H beside a point charge of −0.25 at a separation of 4: bounding the mean inverse distance from A from both sides by a moment bootstrap

An electron moves around two fixed point charges on the z axis: A, of charge 1, at z = −2, and B, of charge −0.25, at z = 2. Its distances are a from A and b from B. E is the ground-state energy. In atomic units, without the constant Coulomb energy between A and B,
  H = −∇²/2 + V, with V = 1/(4b) − 1/a.
Take it as known from a trial state that E ≤ −0.438169. The trial state's other means are not bounds, however. The task is to bound the mean inverse distance from A in the exact state, without a basis set.

The configurations are |a − b| ≤ 4 ≤ a + b. Let c = (a² + b² − 16)/(2ab), the cosine of the angle between the directions to A and B. The lowest state is unique and has no nodes, so it is a function of a and b. With Δ = ∇²,
  |∇a|² = 1, |∇b|² = 1, ∇a·∇b = c, Δa = 2/a, Δb = 2/b.
The quantity to bound is the mean of O = 1/a. In the trial state, which comes from a large variational calculation, this mean is about 0.997 (computed).

Let ψ be the lowest state, ⟨X⟩ the mean of X with weight |ψ|², and g = ∇ ln ψ. For any function f, ⟨f(H − E)⟩ = 0, which after integrating by parts reads
  ⟨f|g|²/2 + f(V − E) − Δf/4⟩ = 0.
For any vector field Y, integrating by parts gives
  ⟨Y·g + div Y/2⟩ = 0,
where div(h∇v) = ∇h·∇v + hΔv. Here Y and ∇f must stay bounded near the charges, have no jumps, and grow at most like a power, so that no boundary term is left. The bootstrap keeps a few of these identities, forgets that they come from a wave function, and allows any probability distribution of the configuration and of g that satisfies them. The bound is the most extreme mean of any allowed distribution. An identity that this distribution already satisfies can't improve it alone. One that it violates may not either, if other distributions tie with it. To prove a bound, add the identities with multipliers, so that f and Y become sums. Completing the square in g gives
  ⟨f(V − E) − Δf/4 + div Y/2 − |Y|²/(2f)⟩ ≤ 0, provided that f ≥ 0.
As f ≥ 0, this stays true with E raised to −0.438169. Call the function in these brackets U. Then if O + U ≥ C everywhere, ⟨O⟩ ≥ C, and if O − U ≤ C everywhere, ⟨O⟩ ≤ C. “Proved” means that this was verified rigorously for all configurations by Bernstein subdivision. Proved bounds are rounded outwards. Limits are for ε → 0⁺, and a vanishing probability can still add to a mean that is large there. The distributions are rounded, so they meet even the kept identities only to within about 3% of their terms.

Each round scans a list of 27 simple identities for single additions, taking each f with its matching Y. It also looks for groups, by adding all the identities up to some degree and, if they gain, dropping the least useful in turn. It sets aside additions that gain too little, are numerically doubtful, or would bring more than 6 new identities or 14 in all. Of the rest it keeps the one with the largest estimate of ln(old gap/new gap)/(n + 1), even if another has a better bound. Here n is the number of identities added, and the gap is to the trial state's mean of O. Any other additions shown are picked afterwards, and only if their bounds are worse and don't nearly tie. The tests on the distributions also come afterwards, and play no part in the choice.

First the lower bound. Start with (1), (2) and (3):
  (1) f = 1: ⟨|g|²⟩/2 + ⟨1/b⟩/4 − ⟨1/a⟩ − E = 0.
  (2) Y = ∇a: ⟨∇a·g⟩ + ⟨1/a⟩ = 0.
  (3) Y = ∇b: ⟨∇b·g⟩ + ⟨1/b⟩ = 0.
With f = 3.95 and Y = 3∇a − 0.2∇b, ⟨O⟩ ≥ 0.73 is proved.

Round 1. Some of the candidate identities:
  (4) f = a: ⟨a|g|²⟩/2 − ⟨1/a⟩/2 − 1 + ⟨a/b⟩/4 − E⟨a⟩ = 0.
  (5) Y = a∇b: ⟨a∇b·g⟩ + ⟨a/b⟩ + ⟨c⟩/2 = 0.
  (6) Y = a∇a: ⟨a∇a·g⟩ + 3/2 = 0.
  (7) f = ab: ⟨ab|g|²⟩/2 − ⟨a/b⟩/2 − ⟨b/a⟩/2 + ⟨a⟩/4 − ⟨b⟩ − ⟨c⟩/2 − E⟨ab⟩ = 0.
  (8) Y = ab∇a: ⟨ab∇a·g⟩ + 3⟨b⟩/2 + ⟨ac⟩/2 = 0.
  (9) Y = ab∇b: ⟨ab∇b·g⟩ + 3⟨a⟩/2 + ⟨bc⟩/2 = 0.
  (10) f = b²: ⟨b²|g|²⟩/2 − 3/2 − ⟨b²/a⟩ + ⟨b⟩/4 − E⟨b²⟩ = 0.
  (11) Y = b²∇a: ⟨b²∇a·g⟩ + ⟨b²/a⟩ + ⟨bc⟩ = 0.
  (12) Y = b²∇b: ⟨b²∇b·g⟩ + 2⟨b⟩ = 0.
Adding identities to those kept so far would give (computed):
  (4), (5) and (6): ⟨O⟩ ≥ 0.976
  (7), (8) and (9): ⟨O⟩ ≥ 0.937
  (10), (11) and (12): ⟨O⟩ ≥ 0.923
Keep (4), (5) and (6). Leaving one of them out would give, for example (computed):
  (4) and (5) alone: ⟨O⟩ ≥ 0.889
  (4) and (6) alone: ⟨O⟩ ≥ 0.934
With f = 4.1 + 1.795a and Y = (4 + 1.8a)∇a + (−0.03 − 0.12a)∇b, ⟨O⟩ ≥ 0.974 is proved.
The allowed distribution with the smallest ⟨O⟩ is about this one (computed), which no wave function has:
  probability 0.938 at a = 1.41, b = 4.08 (on the side of A), with g = −0.986∇a + 0.03∇b
  probability 0.062 at a = 0.2, b = 4.2 (on the axis, on the side of A), with g = −0.978∇a + 0.012∇b
  probability 0.21ε at a = 1/ε, b = 1/ε + 4 (far away, on the axis, on the side of A), with g = −∇a + 0.067∇b

Round 2. Some of the candidate identities, tested on this distribution with E = −0.438169:
  (13) f = b: ⟨b|g|²⟩/2 − ⟨1/b⟩/2 + 1/4 − ⟨b/a⟩ − E⟨b⟩ = 0.
    Here the left side is 2.05 − 0.12 + 0.25 − 4.02 + 1.88 ≈ 0.04.
  (14) Y = b∇a: ⟨b∇a·g⟩ + ⟨b/a⟩ + ⟨c⟩/2 = 0.
    Here the left side is −4.19 + 4.02 + 0.14 ≈ −0.03.
  (15) Y = b∇b: ⟨b∇b·g⟩ + 3/2 = 0.
    Here the left side is −1.20 + 1.50 ≈ 0.30.
  (7) as above.
    Here the left side tends to +∞.
  (9) as above.
    Here the left side tends to −∞.
  (8) as above.
    Here the left side tends to −∞.
Adding identities to those kept so far would give (computed):
  (13), (14) and (15): ⟨O⟩ ≥ 0.9802
  (15): ⟨O⟩ ≥ 0.9800
  (7), (8) and (9): ⟨O⟩ ≥ 0.9898
Keep (7), (8) and (9). Leaving one of them out would give, for example (computed):
  (7) and (9) alone: ⟨O⟩ ≥ 0.9893
  (7) and (8) alone: ⟨O⟩ ≥ 0.9872
With f = 1.055 + 1.6a + 0.072ab and Y = (1 + 1.7a + 0.05ab)∇a + (−0.06 − 0.04a + 0.009ab)∇b, ⟨O⟩ ≥ 0.9895 is proved.
The allowed distribution with the smallest ⟨O⟩ is about this one (computed), which no wave function has:
  probability 0.3 at a = 2.4, b = 4.8 (on the side of A), with g = −0.988∇a + 0.0091∇b
  probability 0.3 at a = 1.13, b = 2.87 (between A and B, on the side of A), with g = −0.996∇a + 0.025∇b
  probability 0.28 at a = 1.47, b = 5.47 (on the axis, on the side of A), with g = −0.979∇a + 0.012∇b
  probability 0.12 at a = 0.29, b = 4.29 (on the axis, on the side of A), with g = −0.967∇a + 0.038∇b

Round 3. Some of the candidate identities, tested on this distribution with E = −0.438169:
  (12) as above.
    Here the left side is −11.4 + 8.7 ≈ −2.7.
  (14) as above.
    Here the left side is −4.25 + 4.18 + 0.13 ≈ 0.06.
Adding identities to those kept so far would give (computed):
  (12): ⟨O⟩ ≥ 0.9925
  (14): no gain (meaning under about 1% of what is left to gain)
Keep (12). With f = 0.2979 + 1.76a + 0.054ab and Y = (0.286 + 1.9a + 0.022ab)∇a + (−0.031 − 0.085a + 0.02ab − 0.0017b²)∇b, ⟨O⟩ ≥ 0.9923 is proved.
The allowed distribution with the smallest ⟨O⟩ is left out, because once rounded it would make an addition that gains look useless.

Round 4. Some of the candidate identities:
  (16) f = a²: ⟨a²|g|²⟩/2 − 3/2 + ⟨a²/b⟩/4 − ⟨a⟩ − E⟨a²⟩ = 0.
  (17) Y = a²∇b: ⟨a²∇b·g⟩ + ⟨a²/b⟩ + ⟨ac⟩ = 0.
Adding identities to those kept so far would give (computed):
  (16) and (17): ⟨O⟩ ≥ 0.9938
  (14): ⟨O⟩ ≥ 0.9926
  (13), (14) and (15): ⟨O⟩ ≥ 0.9928
Keep (16) and (17). Leaving one of them out would give, for example (computed):
  (16) alone: no gain
  (17) alone: ⟨O⟩ ≥ 0.9932
With f = 1.0187 + 1.7698a − 0.004a² + 0.048ab and Y = (1 + 1.9a + 0.017ab)∇a + (−0.033 − 0.104a − 0.004a² + 0.022ab − 0.0018b²)∇b, ⟨O⟩ ≥ 0.9936 is proved.

Now the upper bound. Start with (1), (2) and (3).
With f = 3.99 and Y = 5∇a − 0.1∇b, ⟨O⟩ ≤ 1.27 is proved.
The allowed distribution with the largest ⟨O⟩ is about this one (computed), which no wave function has:
  probability 0.56 at a = 1/ε, b = 1/ε + 4 (far away, on the axis, on the side of A), with g = −1.25∇a + 0.025∇b
  probability 0.44 at a = 0.35, b = 3.65 (between A and B, on the side of A), with g = −1.25∇a + 0.025∇b

Round 1. Some of the candidate identities, tested on this distribution with E = −0.438169:
  (10) as above.
    Here the left side tends to +∞.
  (11) as above.
    Here the left side tends to −∞.
  (12) as above.
    Here the left side tends to −∞.
  (7) as above.
    Here the left side tends to +∞.
  (8) as above.
    Here the left side tends to −∞.
  (9) as above.
    Here the left side tends to −∞.
  (13) as above.
    Here the left side tends to +∞.
Adding identities to those kept so far would give (computed):
  (10), (11) and (12): ⟨O⟩ ≤ 1.077
  (7), (8) and (9): ⟨O⟩ ≤ 1.088
  (13): ⟨O⟩ ≤ 1.070
Keep (13). With f = 12.38 + 0.15b and Y = 14∇a − 0.16∇b, ⟨O⟩ ≤ 1.071 is proved.
The allowed distribution with the largest ⟨O⟩ is about this one (computed), which no wave function has:
  probability 0.86 at a = 1.12, b = 4.36 (on the side of A), with g = −1.07∇a + 0.012∇b
  probability 0.14 at a = 0.465, b = 3.535 (between A and B, on the side of A), with g = −1.08∇a + 0.012∇b

Round 2. Some of the candidate identities, tested on this distribution with E = −0.438169:
  (15) as above.
    Here the left side is −1.17 + 1.50 ≈ 0.33.
  (14) as above.
    Here the left side is −4.53 + 4.41 + 0.12 ≈ 0.00.
  (6) as above.
    Here the left side is −1.10 + 1.50 ≈ 0.40.
  (4) as above.
    Here the left side is 0.58 − 0.53 − 1.00 + 0.06 + 0.45 ≈ −0.44.
  (5) as above.
    Here the left side is −0.367 + 0.239 + 0.118 ≈ −0.010.
Adding identities to those kept so far would give (computed):
  (15): ⟨O⟩ ≤ 1.067
  (4), (5) and (6): ⟨O⟩ ≤ 1.059
  (6): ⟨O⟩ ≤ 1.063
  (14): no gain
  (4), (6) and (14): ⟨O⟩ ≤ 1.045
Keep (4), (6) and (14). Leaving one of them out would give, for example (computed):
  (6) and (14) alone: ⟨O⟩ ≤ 1.063
  (4) and (14) alone: ⟨O⟩ ≤ 1.062
With f = 12.69 − 0.92a + 1.01b and Y = (14 − 0.9a + 0.82b)∇a + 0.19∇b, ⟨O⟩ ≤ 1.047 is proved.
The allowed distribution with the largest ⟨O⟩ is about this one (computed), which no wave function has:
  probability 0.774 at a = 1.22, b = 4.36 (on the side of A), with g = −1.03∇a − 0.012∇b
  probability 0.17 at a = 0.42, b = 3.58 (between A and B, on the side of A), with g = −1.04∇a − 0.012∇b
  probability 0.056 at a = 7, b = 3 (on the axis, on the side of B), with g = −1.09∇a − 0.02∇b
  probability 0.0087ε at a = 1/ε + 4, b = 1/ε (far away, on the axis, on the side of B), with g = 0.889∇a

Round 3. Some of the candidate identities, tested on this distribution with E = −0.438169:
  (5) as above.
    Here the left side is −0.777 + 0.367 + 0.107 ≈ −0.303.
  (16) as above.
    Here the left side tends to +∞.
  (17) as above.
    Here the left side tends to +∞.
  (15) as above.
    Here the left side is −1.06 + 1.50 ≈ 0.44.
  (18) Y = a²∇a: ⟨a²∇a·g⟩ + 2⟨a⟩ = 0.
    Here the left side tends to +∞.
Adding identities to those kept so far would give (computed):
  (5): ⟨O⟩ ≤ 1.040
  (15): ⟨O⟩ ≤ 1.042
  (16), (17) and (18): ⟨O⟩ ≤ 1.019
Keep (16), (17) and (18). Leaving one of them out would give, for example (computed):
  (16) and (17) alone: ⟨O⟩ ≤ 1.036
With f = 8.515 − 2.16a − 0.05b + 0.148a² and Y = (8.6 − 2a − 0.09b + 0.14a²)∇a + (−0.13 − 0.002a²)∇b, ⟨O⟩ ≤ 1.02 is proved.
The allowed distribution with the largest ⟨O⟩ is about this one (computed), which no wave function has:
  probability 0.864 at a = 1.48, b = 4.34 (on the side of A), with g = −1.02∇a + 0.025∇b
  probability 0.11 at a = 0.25, b = 3.75 (between A and B, on the side of A), with g = −0.997∇a + 0.017∇b
  probability 0.026 at a = 5, b = 2.4 (on the side of B), with g = −1.45∇a + 0.14∇b
  probability 0.086ε² at a = 1/ε, b = 1/ε + 4 (far away, on the axis, on the side of A), with g = −0.946∇a + 0.014∇b

Round 4. Some of the candidate identities, tested on this distribution with E = −0.438169:
  (7) as above.
    Here the left side is 3.22 − 0.18 − 2.10 + 0.36 − 4.22 − 0.12 + 2.65 ≈ −0.39.
  (8) as above.
    Here the left side is −6.22 + 6.34 + 0.28 ≈ 0.40.
  (9) as above.
    Here the left side is −2.29 + 2.15 + 0.55 ≈ 0.41.
  (11) as above.
    Here the left side is −18.3 + 17.2 + 1.1 ≈ 0.0.
  (15) as above.
    Here the left side is −1.03 + 1.50 ≈ 0.47.
Adding identities to those kept so far would give (computed):
  (7), (8) and (9): ⟨O⟩ ≤ 1.0145
  (11): no gain
  (15): ⟨O⟩ ≤ 1.0142
Keep (15). With f = 8.76 − 2.293a − 0.046b + 0.164a² and Y = (8.83 − 2.1a − 0.1b + 0.15a²)∇a + (−0.204 + 0.015b + 0.003a²)∇b, ⟨O⟩ ≤ 1.0145 is proved.

Together, 0.9936 ≤ ⟨O⟩ ≤ 1.0145.